Six quantum particles joined as a network of 8 bonds: bounds from springs

Six distinguishable particles of mass 1, except that number 1 has mass 2, move in the three-dimensional continuum at zero total momentum. They are bonded along 12, 15, 16, 23, 24, 25, 34, 45, and H = Σpᵢ²/2mᵢ + Σ_bonds v(r), with ħ = 1. Bound the ground-state energy E for v = −1/r and v = r⁴.

Bounds are rounded outwards (lower ones down, upper ones up), and the constants in their formulas in the safe direction. Percentages come from the printed numbers.

If the kinetic energy is at least Σap², with each p conjugate to its bond, then E is at least the sum of the lowest levels e(a) of ap² + v. The naive split divides each particle's 1/2m equally among its bonds. Any springs kr²/2 on the bonds give a split that wastes nothing: if their ground state has ⟨r²⟩ = (3/2)D on a bond, then a = kD²/2 and p = Σₗ⟨rₗ·r⟩pₗ/⟨r²⟩ (optimized Hall–Post). In the tables D, a and e are rounded down in turn, and sums count each bond of a row. For k = 1 the normal modes' z = ω² solve (z² − 5z + 3)(2z³ − 19z² + 55z − 49) = 0, and are 0.697, 1.78, 2.79, 4.30, 4.93, so Σω = ΣD ≈ 8.13.
bonds | naive a | D | a
12 | 1/12 + 1/8 = 5/24 | 0.88785 | 0.39413
15 | 1/12 + 1/6 = 1/4 | 0.91761 | 0.42100
16 | 1/12 + 1/2 = 7/12 | 1.18967 | 0.70765
23 | 1/8 + 1/4 = 3/8 | 1.07249 | 0.57511
24 | 1/8 + 1/6 = 7/24 | 0.96184 | 0.46256
25 | 1/8 + 1/6 = 7/24 | 0.96445 | 0.46508
34 | 1/4 + 1/6 = 5/12 | 1.09965 | 0.60461
45 | 1/6 + 1/6 = 1/3 | 1.04083 | 0.54166

For v = −1/r, scaling gives e(a) = −0.25/a. The best springs obey k ∝ 1/D^(3/2), solved by iteration (0.05 s) and rounded.
bond | naive e | e at k = 1 | tuned k | D | a | e
12 | −1.2000 | −0.6344 | 1 | 0.9371 | 0.4390 | −0.5695
15 | −1.0000 | −0.5939 | 0.94 | 0.9768 | 0.4484 | −0.5576
16 | −0.4286 | −0.3533 | 0.27 | 2.2413 | 0.6781 | −0.3687
23 | −0.6667 | −0.4347 | 0.53 | 1.4321 | 0.5434 | −0.4601
24 | −0.8572 | −0.5405 | 0.72 | 1.1680 | 0.4911 | −0.5091
25 | −0.8572 | −0.5376 | 0.81 | 1.0802 | 0.4725 | −0.5292
34 | −0.6000 | −0.4135 | 0.49 | 1.5059 | 0.5555 | −0.4501
45 | −0.7500 | −0.4616 | 0.64 | 1.2581 | 0.5065 | −0.4936
Summing over bonds gives E ≥ −6.3597 (naive), −3.9695 (k = 1) and −3.9379 (tuned k). Parabolas α + 0.13 kr²/2 that touch v lie above it, so envelope theory gives Σα + (3/2)Σω ≤ −5.2535 + 9.7180 × √0.13, and E ≤ −1.7496. A Gaussian with variances sD has ⟨H⟩ ≤ 2.4295/s − 5.6986/√s, so E ≤ −3.3416 at s = 0.727. Write it as exp(−ρ²/4s). Any function of this hyperradius ρ sees at most −0.64787∇² − 20.945/ρ in 15 dimensions, the operator that reproduces those terms, so E ≤ −3.4547. A sum of 50 Gaussians reaches −3.6851 (11 s).
Thus −3.9379 ≤ E ≤ −3.6851. Relative to the best upper bound, the three splits fall short by 73%, 7.7% and 6.9%, and the envelope misses by 53%. Tuning the springs closes 11% of the gap left at k = 1.

For v = r⁴, scaling gives e(a) ≥ 3.79967 a^(2/3). The best springs obey k ∝ D, solved by iteration (0.04 s) and rounded.
bond | naive e | e at k = 1 | tuned k | D | a | e
12 | 1.335 | 2.04254 | 0.81 | 0.97070 | 0.38161 | 1.99905
15 | 1.507 | 2.13435 | 0.84 | 0.99612 | 0.41674 | 2.11993
16 | 2.652 | 3.01734 | 1 | 1.19295 | 0.71156 | 3.02844
23 | 1.975 | 2.62772 | 0.94 | 1.11497 | 0.58428 | 2.65558
24 | 1.671 | 2.27260 | 0.86 | 1.02142 | 0.44861 | 2.22668
25 | 1.671 | 2.28085 | 0.87 | 1.03389 | 0.46498 | 2.28052
34 | 2.119 | 2.71683 | 0.95 | 1.13746 | 0.61456 | 2.74655
45 | 1.826 | 2.52481 | 0.92 | 1.09744 | 0.55401 | 2.56305
Summing over bonds gives E ≥ 14.756 (naive), 19.61704 (k = 1) and 19.61980 (tuned k). Parabolas α + 3.71 kr²/2 that touch v lie below it, so envelope theory gives Σα + (3/2)Σω ≥ −5.584 + 11.598 × √3.71, and E ≥ 16.755. A Gaussian with variances sD has ⟨H⟩ ≤ 2.8996/s + 138.17 s², so E ≤ 19.867 at s = 0.219. Functions of its hyperradius see at most −0.77323∇² + 0.54185 ρ⁴ in 15 dimensions, so E ≤ 19.791. A sum of 50 Gaussians reaches 19.693 (2.1 s).
Thus 19.61980 ≤ E ≤ 19.693. Relative to the best upper bound, the three splits fall short by 25%, 0.39% and 0.37%, and the envelope misses by 15%. Tuning the springs closes 4% of the gap left at k = 1.